Rotational levels of ²⁷Al²⁰⁸Pb up to J = 80

For the ⁴Σ⁻ state of ²⁷Al²⁰⁸Pb, with electron spin ignored, let ρ = r/(2.709 Å) > 0 be the scaled bond length and z = 1 − 1/ρ. At rotational quantum number J, in cm⁻¹,

H_J = 0.09618(−d²/dρ² + J(J + 1)/ρ²) + V, V = 162700z² − 186000z³ − 144000z⁴ − 592000z⁵ + 8300000z⁶.

The constant B = 0.09618 belongs to the reduced mass 23.883 u. V was fitted to CCSD(T)/def2-TZVPP energies from 2.46 to 3.17 Å (rms error 1 cm⁻¹ about its unrounded minimum) and made to keep a single well outside that range; the rounded numbers define H_J.

Bound the lowest eigenvalue E(J) for J ≤ 80, and the rotational constant B₀ = 0.09618⟨1/ρ²⟩ of the J = 0 state. All claims are about this model, not about experiment.

Bounds, including the coefficients of linear ones, the range of B₀'s percentage change and any figure marked "at least", are rounded outwards (lower ones down, upper ones up). Gaps and percentages come from the printed numbers.

By Sturm's theorem V ≥ 127900z² for all z < 1. The right side is Kratzer's potential, 127900/ρ² − 255800/ρ + 127900. Its 1/ρ² term joins the centrifugal one, leaving a Coulomb problem at any J. With g = 127900/0.09618 = 1329798.29 and n = ½ + √(g + (J + ½)²),

E(J) ≥ 127900·(1 − g/n²).

At J = 0, n = 1153.668914 and E ≥ 110.8; at J = 80, n = 1156.475149 and E ≥ 730.2. The curve 127000z², also under V and with its own g = 1320440.84, gives a lower bound β on the next level when n is raised by 1.

Trial functions ρ^p exp(−bρ) have rational moments. For J = 0 take p = 1298.9 and b = 1297, so that (2597.8 − k)⟨zᵏ⁺¹⟩ = (3.8 − 2k)⟨zᵏ⟩ + k⟨zᵏ⁻¹⟩ and ⟨z⟩ = 0.00146, ⟨z²⟩ = 0.000386103, ⟨z³⟩ = 1.097×10⁻⁶, ⟨z⁴⟩ = 4.45×10⁻⁷, ⟨z⁵⟩ = 9.71×10⁻¹⁰ and ⟨z⁶⟩ = 8.57×10⁻¹⁰. The kinetic energy is 0.09618·1297²/2596.8 = 62.3055 and ⟨V⟩ = 62.8190 − 0.2041 − 0.0641 − 0.0006 + 0.0071. The sum ε, rounded up below, is an upper bound, and with the variance σ² Temple's lower bound is ε − σ²/(β − ε).

J | Kratzer's bound | p | b | ε | σ² | β | Temple's bound
0 | 110.8 | 1298.9 | 1297 | 124.863 | 12.2 | 330.9 | 124.803
20 | 151.1 | 1299.2 | 1297 | 165.148 | 12.1 | 371.1 | 165.089
40 | 268.1 | 1297.1 | 1294 | 282.054 | 12.2 | 487.8 | 281.993
60 | 461.4 | 1294.7 | 1290 | 475.245 | 12.3 | 680.6 | 475.184
80 | 730.2 | 1292.8 | 1286 | 744.169 | 12.3 | 948.7 | 744.108

At J = 80 the gap between the bounds, relative to the rotational energy 619.3, is 2.3% with Kratzer's curve (200 ms) and 0.0098% with Temple's (70 ms, given β). Mixing in the powers ρ^(p−2) to ρ^(p+2) gives [744.152239, 744.152260], or 3.4×10⁻⁶% (4 ms, given β, p and b), and with ρ^(p−4) to ρ^(p+4) the gap is 1.6×10⁻⁷% (7 ms). Those nine functions give 124.846458 ≤ E(0) ≤ 124.846459, 165.131712 ≤ E(20) ≤ 165.131713, 282.036802 ≤ E(40) ≤ 282.036803, 475.227995 ≤ E(60) ≤ 475.227996 and 744.152256 ≤ E(80) ≤ 744.152257.

H_J is linear in λ = J(J + 1), so E is a minimum of linear functions and concave in λ. It lies above the chord from λ = 0 to 6480, and below the line given by the J = 0 trial function, whose ⟨1/ρ²⟩ is 2594²/(2597.8·2596.8). For all 81 values of J at once,

124.846 + 0.0955718λ ≤ E(J) ≤ 124.863 + 0.0959358λ.

At J = 40 (λ = 1640) this reads 281.583752 ≤ E ≤ 282.197712. The chord loses 0.45 there, against 14 for Kratzer's curve.

B₀ is the slope at λ = 0, so it lies between the slopes of the chords on either side. The operator is just as well defined for the unphysical λ = ±¼. Thirteen functions give E ≥ 124.8224736811 at λ = −¼, E ≤ 124.8464589828 at 0 and E ≥ 124.8704442771 at ¼, so 0.095941177 ≤ B₀ ≤ 0.095941207. Zero-point motion thus changes the rotational constant of ²⁷Al²⁰⁸Pb by −0.2484% to −0.2482%. Dunham's first-order estimate, with ω = 2√(0.09618·162700) and a₁ = −186000/162700 − 2, is B + 3B²(1 + a₁)/ω = 0.09594227, too high by at least 1.0×10⁻⁶.

Concavity also makes the rigid rotor E(0) + B₀λ an upper bound. Its certified excess, beside the usual centrifugal estimate (0.09618²/162700)λ², is:

J | excess | estimate
20 | [0.010039, 0.010054] | 0.01002953
40 | [0.153185, 0.153237] | 0.152922
60 | [0.76316, 0.76329] | 0.76163
80 | [2.39302, 2.39323] | 2.38744

At J = 80 the estimate is too low by at least 0.0055.

Gaps and ratios use the printed bounds unless stated. Intermediate decimals and uncertified values are each rounded from full precision.